Weighted clusters for the spin-1/2 XY model on the square-octagon lattice with centred octagons, J = (1, 1, 1), Δ = 0

Spins 1/2 sit on the infinite square-octagon lattice with centred octagons. Its 2D cell has five sites (A, B1 to B4), and B4(1,0) is B4 shifted by (1,0) cells. Each cell's 14 bonds form three symmetry classes:
class 1, J₁ = 1: B1–B2, B1–B4(1,0), B2–B3(0,1), B3–B4(1,−1) (making squares)
class 2, J₂ = 1: B1–B3, B2–B4 (making dimers)
class 3, J₃ = 1: A–B1, A–B1(−1,0), A–B2, A–B2(0,−1), A–B3, A–B3(−1,0), A–B4, A–B4(0,−1) (spokes, making a connected net)
H = Σ J (SˣᵢSˣⱼ + SʸᵢSʸⱼ + Δ SᶻᵢSᶻⱼ) counts each bond once, with Δ = 0 and ħ = 1. Bound the ground-state energy per site, e.

Bounds are rounded outwards (lower ones down, upper ones up), and a tiny safety margin can shift even round values. Gaps and percentages come from the printed numbers.

Let t₁, t₂, t₃ be the means of ⟨SˣSˣ + SʸSʸ⟩ over each class and z₁, z₂, z₃ those of ⟨SᶻSᶻ⟩ over each class. Then e = 0.8 t₁ + 0.4 t₂ + 1.6 t₃. One bond splits by its total Sᶻ, with levels −0.5, 0.5, 0. Term by term, e ≥ −(14/5) × 0.5 = −1.4000.

Any state bounds e from above. These repeat a unit along the given cell vectors, perhaps with commuting or disjoint gates on top, so that interval arithmetic can evaluate them on the infinite lattice.
optimized unit | repeated by | e ≤
ten unentangled spins | (1,1) (1,−1) | −0.3666
ten spins with 28 commuting gates exp(−iθSᶻSᶻ), one a bond, in local axes | (1,1) (1,−1) | −0.3934
one 16-site and one 4-site cluster | (2,0) (0,2) | −0.3880
one 16-site and one 4-site cluster joined by four 4-site gates | (2,0) (0,2) | −0.3976

For Anderson's cluster bound, spread one cell's total couplings, 4 for t₁, 2 for t₂, 8 for t₃, 0 for z₁, 0 for z₂ and 0 for z₃, over the matching terms in a cluster, to make an operator W. Averaged over its symmetry copies, ⟨W⟩ = 5e in the ground state, so e ≥ λ/5 for its lowest eigenvalue λ. The weights can be tuned, and other terms added with weights that cancel over equivalent places, since neither changes that average. These are six of 50 clusters tried with tuned weights, each the best trade-off of bound and simplicity in its size range, except III, picked as a weaker contrast:
I, B1 with its five neighbours: B1, B3, A, A(1,0), B2, B4(1,0)
II, a class-2 bond with its six neighbours: B1, B3, A, A(1,0), B2, B2(0,−1), B4(1,0), B4(1,−1)
III, A with its eight neighbours: A, B1, B2, B3, B4, B1(−1,0), B2(0,−1), B3(−1,0), B4(0,−1)
IV, a triangle with six of its ten neighbours and one further site: A, B1, B2, B3(0,1), B4(1,0), A(1,1), B3, B4, A(1,0), A(0,1)
V, a class-1 square with its eight neighbours: B1, B2, B3(0,1), B4(1,0), A, A(1,0), A(0,1), A(1,1), B3, B4, B1(0,1), B2(1,0)
VI, B1 with its five neighbours and eight further sites: B1, B3, B2, B4(1,0), B3(0,1), A, A(1,0), B1(0,1), A(0,1), A(1,1), B4, B2(1,0), B2(0,−1), B4(1,−1)

The table has certified lower bounds on e, with the number of free weights in brackets. The gap is from a row's best bound to the best trial state's energy, relative to that energy's magnitude, 0.3976.
cluster | sites | bonds by class | equal weights | tuned weights | added pair terms | added four-site terms | gap | seconds
I | 6 | 2+1+6 | −0.6079 | −0.4514 (4) | none free | −0.4509 (5) | 13% | 0.2
II | 8 | 4+1+8 | −0.5204 | −0.4416 (2) | none free | none free | 11% | 0.5
III | 9 | 4+4+8 | −0.4686 | none free | none free | none free | 18% | 0.2
IV | 10 | 4+2+12 | −0.5092 | −0.4323 (14) | −0.4302 (28) | not run | 8.2% | 1
V | 12 | 4+4+16 | −0.5579 | −0.4259 (2) | none free | not run | 7.1% | 1
VI | 14 | 6+4+18 | −0.5124 | −0.4229 (24) | −0.4209 (62) | not run | 5.9% | 31
On VI, tuned weights close 78% of the gap from −0.5124 and added pair terms 1.7%. The 8 sites of II beat the 9 of III by 0.027.

Number the sites of V from 1 to 12. Each row's terms share its weight evenly.
for | terms | equal weight | mean in a ground state of that W | tuned weight
t₁ | 1–2, 1–4, 2–3, 3–4 | 4 | −0.343 | 4
t₂ | 1–9, 2–10, 3–11, 4–12 | 2 | −0.052 | 2
t₃ | 1–5, 1–6, 2–5, 2–7, 3–7, 3–8, 4–6, 4–8 | 4 | −0.013 | 6.7
t₃ | 5–9, 5–10, 6–9, 6–12, 7–10, 7–11, 8–11, 8–12 | 4 | −0.316 | 1.3
z₁ | 1–2, 1–4, 2–3, 3–4 | 0 | −0.117 | 0
z₂ | 1–9, 2–10, 3–11, 4–12 | 0 | −0.014 | 0
z₃ | 1–5, 1–6, 2–5, 2–7, 3–7, 3–8, 4–6, 4–8 | 0 | −0.005 | 0.3
z₃ | 5–9, 5–10, 6–9, 6–12, 7–10, 7–11, 8–11, 8–12 | 0 | −0.107 | −0.3
Equal weights let t₃ be −0.316 on 5–9 but −0.013 on the equivalent 1–5. Tuning gives these two terms the weights 0.16 and 0.84, and both means become −0.121 in a mixture of the tuned W's lowest states. For total Sᶻ = 0, 1, 2, 3, 4, W's lowest levels are −2.1295, −2.1267, −2.1181, −2.0128, −1.7609, and no other sector goes below the least of them. With these rounded weights, interval Cholesky factorization proves W ≥ −2.1296, so e ≥ −0.4260. The table's −0.4259 comes from a separate certificate, with the weights tuned to seven decimals.

The best lower bound is the table's entry for VI with added pair terms, whose certificate isn't printed. So −0.4209 ≤ e ≤ −0.3976, which is 0.0310 to 0.0543 below the unentangled state's −0.3666. Diagonalizing 10 sites with periods (1,1) (1,−1) gives an uncertified −0.4295, which the lower bound rules out for the infinite lattice.
uncertified mean | optimum of cluster VI | best trial state | difference × coefficient in e
t₁ | −0.2084 | −0.2223 | −0.0111
t₂ | −0.2165 | −0.2265 | −0.0040
t₃ | −0.1047 | −0.0808 | 0.0382
z₁ | −0.0495 | −0.0447 | 0.0000
z₂ | −0.0611 | −0.0476 | 0.0000
z₃ | −0.0481 | −0.0191 | 0.0000
The last column adds up to 0.0231, which differs from cluster VI's gap of 0.0233 owing to rounding.

Retuning cluster V, without added terms, at other values of Δ gives these bounds, beside some of its uncertified means:
Δ | e ≥ | z₁ | z₂ | z₃
−0.6 | −0.4201 | 0.18 | 0.18 | 0.21
−0.4 | −0.3842 | −0.05 | −0.05 | 0.01
−0.2 | −0.3991 | −0.05 | −0.06 | −0.02
0.2 | −0.4591 | −0.05 | −0.06 | −0.07
0.4 | −0.4947 | −0.05 | −0.06 | −0.07
0.8 | −0.5709 | −0.06 | −0.07 | −0.07
Used as a trial state at another Δ, the original ground state has energy e + (0.8 z₁ + 0.4 z₂ + 1.6 z₃)(Δ), which can't be below that row's bound. Since e ≤ −0.3976, Δ = 0.8 gives 0.8 z₁ + 0.4 z₂ + 1.6 z₃ ≥ (−0.5709 + 0.3976)/0.8 ≥ −0.217 and Δ = −0.4 gives 0.8 z₁ + 0.4 z₂ + 1.6 z₃ ≤ (−0.3842 + 0.3976)/(−0.4) ≤ −0.033.